Gap of a frustration-free condensate with 6 modes

N bosons with annihilators a, b, c, d, e, f have the Hamiltonian H/N, where H = B₁†B₁ + B₂†B₂ + B₃†B₃ + B₄†B₄ + B₅†B₅ + B₆†B₆ and
B₁ = ac − b²
B₂ = 2ae − bd
B₃ = 4af − d²
B₄ = 2be − cd
B₅ = 2bf − de
B₆ = cf − e²
Bound the least nonzero level Δ as N → ∞.

All bounds are rounded outwards (lower ones down, upper ones up). The percentage width comes from the printed bounds.

H is a sum of positive terms hᵢⱼ, one for each pair of particles. On monomials in the creation operators it acts by differentiation, and is an integer matrix. It conserves n(b) + 2n(c) + n(e) and n(b) + 2n(c) − n(d) − 2n(f). Two particles: H = [[1,−2], [−1,2]] on ac,b²; H = [[4,−2], [−2,1]] on ae,bd; H = [[16,−8], [−4,2]] on af,d²; H = [[4,−2], [−2,1]] on be,cd; H = [[4,−2], [−2,1]] on bf,de; H = [[1,−2], [−1,2]] on cf,e²; and H = 0 on any other pair. So a pair term has norm 18.

Upper bounds. A condensate φ on which every B vanishes has zero energy. Move one boson to an eigenvector of the weighted sum of ∇B∇Bᵀ/|φ|². That state is an eigenstate of H/N up to an error of order 1/√N, so each nonzero eigenvalue x is at least Δ. A search for condensates with low x gave these examples. By amplitudes a:b:c:d:e:f,
1:0:0:0:0:0 has [[0,0,0,0,0,0], [0,0,0,0,0,0], [0,0,1,0,0,0], [0,0,0,0,0,0], [0,0,0,0,4,0], [0,0,0,0,0,16]], x³(x − 1)(x − 4)(x − 16) = 0, so Δ ≤ 1.
0:0:1:0:0:0 has [[1,0,0,0,0,0], [0,0,0,0,0,0], [0,0,0,0,0,0], [0,0,0,1,0,0], [0,0,0,0,0,0], [0,0,0,0,0,1]], x³(x − 1)³ = 0, so Δ ≤ 1.
0:0:0:0:0:1 has [[16,0,0,0,0,0], [0,4,0,0,0,0], [0,0,1,0,0,0], [0,0,0,0,0,0], [0,0,0,0,0,0], [0,0,0,0,0,0]], x³(x − 1)(x − 4)(x − 16) = 0, so Δ ≤ 1.
36:6:1:0:0:0 has [[1,−12,36,0,0,0], [−12,144,−432,0,0,0], [36,−432,1296,0,0,0], [0,0,0,37,−444,0], [0,0,0,−444,5328,0], [0,0,0,0,0,20881]]/1333, x³(1333x − 1441)(1333x − 5365)(1333x − 20881) = 0, so Δ ≤ 1.082.
1:0:0:2:0:1 has [[8,0,0,−8,0,8], [0,4,0,0,−4,0], [0,0,3,0,0,0], [−8,0,0,8,0,−8], [0,−4,0,0,4,0], [8,0,0,−8,0,8]]/3, x³(x − 1)(3x − 8)(x − 8) = 0, so Δ ≤ 1.
9:3:1:36:6:36 has [[20881,−438,9,−10404,216,5184], [−438,6660,−486,−336,−3168,432], [9,−486,2673,36,−648,36], [−10404,−336,36,5230,156,−2628], [216,−3168,−648,156,1800,−228], [5184,432,36,−2628,−228,1333]]/2719, so Δ ≤ 1.070.

Lower bounds. H² sums products of pair terms that coincide (≥ 0), share one particle (T) or are disjoint (R ≥ 0). If T + tR ≥ κH for n particles and some fixed t, averaging over the n-subsets of N particles gives T + tR(n − 3)/(N − 3) ≥ κH(N − 2)/(n − 2). For large N the left side is at most H², so Δ ≥ κ/(n − 2). For n = 3, κ is the least generalized eigenvalue away from the zero mode. On the classes of connected states on which H acts, leaving out repeated spectra:
a²c,ab²: H = [[2,−2], [−2,2]], T = [[2,−2], [−2,2]], κ = 1
a²e,abd: H = [[8,−2], [−4,1]], T = [[32,−8], [−16,4]], κ = 4
a²f,ad²: H = [[32,−8], [−8,2]], T = [[512,−128], [−128,32]], κ = 16
abe,acd,b²d: H = [[8,−2,−4], [−2,2,−2], [−2,−1,4]], T = [[36,−6,−24], [−6,2,2], [−12,1,10]], 3κ² − 16κ + 9 = 0, κ = (8 − √37)/3
abf,ade,bd²: H = [[20,−2,−8], [−2,5,−4], [−4,−2,4]], T = [[128,−24,−40], [−24,12,0], [−20,0,10]], (2κ − 3)(3κ − 20) = 0, κ = 3/2
ace,b²e,bcd: H = [[5,−2,−2], [−1,10,−2], [−2,−4,2]], T = [[8,−16,0], [−8,64,−12], [0,−24,6]], 3κ² − 23κ + 24 = 0, κ = (23 − √241)/6
acf,ae²,b²f,bde,cd²: H = [[18,−2,−2,0,−8], [−1,10,0,−2,0], [−1,0,10,−2,0], [0,−4,−4,6,−4], [−4,0,0,−2,4]], T = [[66,−50,−50,24,−32], [−25,64,10,−22,16], [−25,10,64,−22,16], [24,−44,−44,30,−20], [−16,16,16,−10,10]], (5κ − 27)(4κ³ − 47κ² + 94κ − 35) = 0, κ = 0.4852
So Δ ≥ 0.485.
For n = 4, t = 1, κ is the least generalized eigenvalue away from the zero mode. On the worst classes of connected states on which H acts, leaving out repeated spectra:
a³c,a²b²: H = [[3,−2], [−3,2]], T + R = [[6,−4], [−6,4]], κ = 2
a²be,a²cd,ab²d: H = [[12,−2,−4], [−2,3,−2], [−4,−2,4]], T + R = [[104,−12,−40], [−12,6,0], [−40,0,20]], 2κ² − 21κ + 30 = 0, κ = (21 − √201)/4
a²cf,a²e²,ab²f,abde,acd²,b²d²: H = [[35,−2,−2,0,−8,0], [−1,18,0,−2,0,0], [−2,0,26,−2,0,−8], [0,−8,−4,10,−4,−8], [−8,0,0,−2,5,−2], [0,0,−4,−2,−1,8]], T + R = [[710,−100,−116,24,−176,32], [−50,256,10,−46,16,16], [−116,20,386,−46,32,−112], [48,−184,−92,98,−32,−64], [−176,32,32,−16,50,−4], [16,16,−56,−16,−2,52]], κ = 1.563
abef,acdf,ade²,b²df,bd²e,cd³: H = [[28,−2,−4,−4,−8,0], [−2,19,−2,−2,0,−24], [−2,−1,12,0,−4,0], [−2,−1,0,12,−4,0], [−4,0,−4,−4,10,−6], [0,−4,0,0,−2,9]], T + R = [[488,−76,−104,−104,−128,96], [−76,166,−48,−48,80,−240], [−52,−24,114,26,−52,48], [−52,−24,26,114,−52,48], [−64,40,−52,−52,100,−84], [16,−40,16,16,−28,66]], (3κ − 22)(116κ⁴ − 4519κ³ + 56154κ² − 238356κ + 255288) = 0, κ = 1.599
ac²f,ace²,b²cf,b²e²,bcde,c²d²: H = [[20,−2,−2,0,0,−8], [−2,11,0,−2,−2,0], [−2,0,11,−2,−2,0], [0,−1,−1,20,−2,0], [0,−4,−4,−8,7,−8], [−4,0,0,0,−2,6]], T + R = [[140,−56,−56,8,24,−64], [−56,86,14,−40,−22,32], [−56,14,86,−40,−22,32], [4,−20,−20,328,−40,16], [48,−44,−44,−160,62,−64], [−32,16,16,16,−16,28]], (11κ − 72)(141κ⁴ − 4837κ³ + 52012κ² − 188116κ + 201744) = 0, κ = 1.919
So Δ ≥ 0.781.

Lower bounds on Δ as n grows. Knabe's version uses only the n-particle gap ε and the pair term's norm, and the other columns are κ/(n − 2):
n | largest matrix | gap ε of H ≥ | Knabe (ε − 18)/(n − 2) | t = 0 | t = 1 | t = 100 | seconds
3 | 5 | 4 | none | 0.485 | 0.485 | 0.485 | 0.1
4 | 6 | 5 | none | 0.727 | 0.781 | 0.852 | 0.3
5 | 9 | 6 | none | 0.787 | 0.856 | 0.894 | 0.4
7 | 18 | 8 | none | 0.850 | 0.911 | 0.939 | 0.8
10 | 40 | 11 | none | 0.894 | 0.944 | 0.961 | 2

So 0.961 ≤ Δ ≤ 1, a width of 3.9% of the upper bound. A worst state (uncertified) at n = 10, t = 100 has mean composition 49:4:8:37:1:1%, against 17:0:0:67:0:17% (100% in all before rounding) for the nearest tied best condensate above.